Temple and Schur bounds for Fe₄ as a square with coupled diagonals

All 4 sites are Fe³⁺ (s = 5/2). H = Σ J Sᵢ·Sⱼ over 6 bonds (model values, cm⁻¹):
J = 40 on 1–2
J = 30 on 1–4, 2–3, 3–4
J = 10 on 2–4
J = 9 on 1–3
Bound E(S), the lowest energy of total spin S, and find the ground state's spin.

Bounds are rounded outwards (lower ones down, upper ones up), and the squared elements w and the terms of Schur's sum are rounded up. Errors and differences come from the printed numbers.

With S(…) summing spins, H is H₀ = 9 S₁·S₃ + 10 S₂·S₄ + 30 S(1,3)·S(2,4) plus V = 10 S₁·S₂. If S(1,3) and S(2,4) have spins a and b, H₀ has Kambe's levels ε = −10.5 a(a+1) − 10 b(b+1) + 15 S(S+1) − 166.25. Also 10 S₁·S₂ ≥ −10×(5/2)×(5/2 + 1) = −87.5.

By Weyl, a sector's nth level is at least its nth ε − 87.5; ρ is this bound for n = 2. Its first Kambe state has ⟨H⟩ = η ≥ E, where each bond of V adds J × projection factors × the dot product of the groups it joins. V's squared elements w to other states follow from 6j symbols, and only nonzero ones are listed. Temple gives E ≥ η − Σw/(ρ − η) if η < ρ. The Schur complement gives E ≥ L if L < ρ and Σ w/(ε − 87.5 − L) ≤ η − L.

S = 0, 6 multiplets: (a, b) = (5, 5) at ε = −781.25, (4, 4) at −576.25, (3, 3) at −412.25, (2, 2) at −289.25, …
  η = −781.25 + 10×(1/2)×(1/2)×(−30) = −856.25, and ρ = −663.75.
  To (4, 4) at −576.25: w = 10²×275/144 < 191
  Temple: E ≥ −856.25 − 191/192.5 ≥ −857.243.
  Schur: L = −857.238 works, as 191/193.488 ≤ 0.9872 ≤ 0.988.

S = 1, 15 multiplets: (a, b) = (5, 5) at ε = −751.25, (5, 4) at −651.25, (4, 5) at −646.25, (4, 4) at −546.25, …
  η = −751.25 + 10×(1/2)×(1/2)×(−29) = −823.75, and ρ = −738.75.
  To (5, 4) at −651.25: w = 10²×3/8 = 37.5
  To (4, 5) at −646.25: w = 10²×3/8 = 37.5
  To (4, 4) at −546.25: w = 10²×11/6 < 183.4
  Temple: E ≥ −823.75 − 258.4/85 ≥ −826.790.
  Schur: L = −825.547 works, as 37.5/86.797 + 37.5/91.797 + 183.4/191.797 ≤ 0.4321 + 0.4086 + 0.9563 = 1.797 ≤ 1.797.

Diagonalization certifies −857.08287 ≤ E(0) ≤ −857.08286. Errors from that upper end, relative to η − E ≈ −856.25 + 857.08286 = 0.83286, with Schur and Ritz keeping the lowest Kambe states exactly:
  Weyl: ≥ −868.75 (1401%)
  Temple: ≥ −857.243 (19%)
  1 state: ≥ −857.238 (19%), ≤ −856.25 (100%)
  2 states: ≥ −857.08374 (0.11%), ≤ −857.0773 (0.67%)
  3 states: ≥ −857.08288 (<0.01%), ≤ −857.08284 (<0.01%)
Second-order perturbation theory, −856.25 − 191/205 ≈ −857.182, is too low by 12% of η − E.

For other spins Weyl gives E(2) ≥ −778.75 from (5, 5), E(3) ≥ −688.75 from (5, 5), E(4) ≥ −568.75 from (5, 5), and no less for the rest. So S = 0 is lowest, by between −825.547 + 857.08286 = 31.53586 and −823.75 + 857.08287 = 33.33287 cm⁻¹.